Building the Kantorovich potential of five electrons on 10 sites of a square lattice

A finite lattice model has five electrons, at most one per site. The sites are A (1,0), B (0,1), C (1,1), D (2,1), E (3,1), F (0,2), G (1,2), H (2,2), J (1,3), K (1,4):

    A
  B C D E
  F G H
    J
    K

The Coulomb pair energy 60/r is rounded to w = 60, 42, 30, 27, 21, 20, 19, 17, 15 at squared distances r² = 1, 2, 4, 5, 8, 9, 10, 13, 16. The mean occupations are ρ = A 0.25, B 0.7, C 0.2, D 0.65, E 0.7, F 0.5, G 0.25, H 0.8, J 0.4, K 0.55. A plan is a mixture of configurations (lists of occupied sites) with these means, and V is the least mean repulsion of any plan. No quantum state with these occupations has less.

The pair energies are
   B  C  D  E  F  G  H  J  K
A 42 60 42 27 27 30 27 20 15
B    60 30 20 60 42 27 27 19
C       60 30 42 60 42 30 20
D          60 27 42 60 27 19
E             19 27 42 21 17
F                60 30 42 27
G                   60 60 30
H                      42 27
J                         60

Given any potential u on the sites, call a configuration's repulsion minus its sum of u its net energy. If c is the lowest of the 252 net energies, averaging gives V ≥ c + Σ u_i ρ_i. Start from the Hartree potential Σ_{j≠i} w_ij ρ_j, rounded: u = A 146, B 139, C 210, D 179, E 133, F 159, G 214, H 164, J 165, K 112. The lowest is ACEGJ, with c = 365 − 146 − 210 − 133 − 214 − 165 = −503, so V ≥ −503 + 777.05 = 274.05.

If every lowest configuration has at most k electrons in a set S, but ρ(S) > k, raising u on S by δ gains δ(ρ(S) − k), until a fuller configuration ties. Each step scans many sets for an S with a large gain. It lists the configurations that are lowest, then one that ties with them soonest and its present net energy.
1. S = ABDEH has ρ = 3.1 but gets 2 from ACEGJ. ABDGJ has 3 there, at 362 − 146 − 139 − 179 − 214 − 165 = −481, so δ = 22. Now u = (168, 161, 210, 201, 155, 159, 214, 186, 165, 112), c = −547, V ≥ 298.25.
2. S = BDEFH has ρ = 3.35 but gets at most 2 from ABDGJ, ABEGJ, ACEGJ, ADEGJ. ABEGH has 3 there, at 344 − 168 − 161 − 155 − 214 − 186 = −540, so δ = 7. Now u = (168, 168, 210, 208, 162, 166, 214, 193, 165, 112), c = −561, V ≥ 307.7.
3. S = BFHK has ρ = 2.55 but gets at most 2 from ABDGJ, ABEGH, ABEGJ, ABEHJ, ADEGJ, BDEGJ. CEFHK has 3 there, at 296 − 210 − 162 − 166 − 193 − 112 = −547, so δ = 14. Now u = (168, 182, 210, 208, 162, 180, 214, 207, 165, 126), c = −589, V ≥ 315.4.
4. S = BDEFH has ρ = 3.35 but gets 3 from ABEGH, ABEHJ, CEFHK. ABEFH has 4 there, at 321 − 168 − 182 − 162 − 180 − 207 = −578, so δ = 11. Now u = (168, 193, 210, 219, 173, 191, 214, 218, 165, 126), c = −622, V ≥ 319.25.
5. S = CDGJ has ρ = 1.5 but gets at most 1 from ABEFH, ABEGH, ABEHJ, CEFHK. ABDHJ has 2 there, at 344 − 168 − 193 − 219 − 218 − 165 = −619, so δ = 3. Now u = (168, 193, 213, 222, 173, 191, 217, 218, 168, 126), c = −625, V ≥ 320.75.
6. S = DEHJK has ρ = 3.1 but gets at most 3 from ABDHJ, ABEGH, ABEHJ, BDEGK, CEFHK. BDEHJ has 4 there, at 356 − 193 − 222 − 173 − 218 − 168 = −618, so δ = 7. Now u = (168, 193, 213, 229, 180, 191, 217, 225, 175, 133), c = −646, V ≥ 321.45.
7. S = FGJ has ρ = 1.15 but gets 1 from ABDHJ, ABEHJ, BDEGK, BDEHJ, CEFHK. ADFHJ has 2 there, at 344 − 168 − 229 − 191 − 225 − 175 = −644, so δ = 2. Now u = (168, 193, 213, 229, 180, 193, 219, 225, 177, 133), c = −648, V ≥ 321.75.
8. S = GH has ρ = 1.05 but gets 1 from ABDHJ, ABEHJ, ADFHJ, BDEGK, BDEHJ, CEFHJ, CEFHK. BDGHK has 2 there, at 356 − 193 − 229 − 219 − 225 − 133 = −643, so δ = 5. Now u = (168, 193, 213, 229, 180, 193, 224, 230, 177, 133), c = −653, V ≥ 322.
9. S = BF has ρ = 1.2 but gets 1 from ABDHJ, ABEHJ, ADFHJ, BDEGK, BDEHJ, BDGHK, CEFHJ, CEFHK. BDFHK has 2 there, at 326 − 193 − 229 − 193 − 230 − 133 = −652, so δ = 1. Now u = (168, 194, 213, 229, 180, 194, 224, 230, 177, 133), c = −654, V ≥ 322.2.
10. S = ABCDEFGH has ρ = 4.05 but gets 4 from ABDHJ, ABEHJ, ADFHJ, BDEGK, BDEHJ, BDFHK, BDGHK, CEFHJ, CEFHK. ABEGH has 5 there, at 344 − 168 − 194 − 180 − 224 − 230 = −652, so δ = 2. Now u = (170, 196, 215, 231, 182, 196, 226, 232, 177, 133), c = −662, V ≥ 322.3.

The lowest configurations can now be mixed into ρ, and such a plan attains the bound:
probability | configuration | repulsion | sum of u
0.2 | BDEGK | 30 + 20 + 42 + 19 + 60 + 42 + 19 + 27 + 17 + 30 = 306 | 968
0.2 | BDFHK | 30 + 60 + 27 + 19 + 27 + 60 + 19 + 30 + 27 + 27 = 326 | 988
0.15 | BDEHJ | 30 + 20 + 27 + 27 + 60 + 60 + 27 + 42 + 21 + 42 = 356 | 1018
0.15 | CEFHK | 30 + 42 + 42 + 20 + 19 + 42 + 17 + 30 + 27 + 27 = 296 | 958
0.1 | ABEHJ | 42 + 27 + 27 + 20 + 20 + 27 + 27 + 42 + 21 + 42 = 295 | 957
0.1 | ADFHJ | 42 + 27 + 27 + 20 + 27 + 60 + 27 + 30 + 42 + 42 = 344 | 1006
0.05 | ABEGH | 42 + 27 + 30 + 27 + 20 + 42 + 27 + 27 + 42 + 60 = 344 | 1006
0.05 | CEFHJ | 30 + 42 + 42 + 30 + 19 + 42 + 21 + 30 + 42 + 42 = 340 | 1002
Hence V = 0.2·306 + 0.2·326 + 0.15·356 + 0.15·296 + 0.1·295 + 0.1·344 + 0.05·344 + 0.05·340 = 322.3, which is 66.23 below the mean field, Σ_{i<j} w_ij ρ_i ρ_j = 388.53. Relative to that 66.23, the gap was 73% initially, 22% after step 2, 2.3% after step 5, 0.45% after step 8 and 0.15% after step 9.

An error in the potential leaves the bound valid, at this price:
change | a lowest configuration | change in c | change in Σ u_i ρ_i | loss
u_H + 5 | ABDHJ | −5 | 4 | 1
u_H − 5 | BDEGK | 0 | −4 | 4
u_E + 5 | ABEGH | −5 | 3.5 | 1.5
u_E − 5 | ABDHJ | 0 | −3.5 | 3.5
u_K + 5 | BDEGK | −5 | 2.75 | 2.25
u_K − 5 | ABDHJ | 0 | −2.75 | 2.75
u_J + 5 | ABDHJ | −5 | 2 | 3
u_J − 5 | ABEGH | 0 | −2 | 2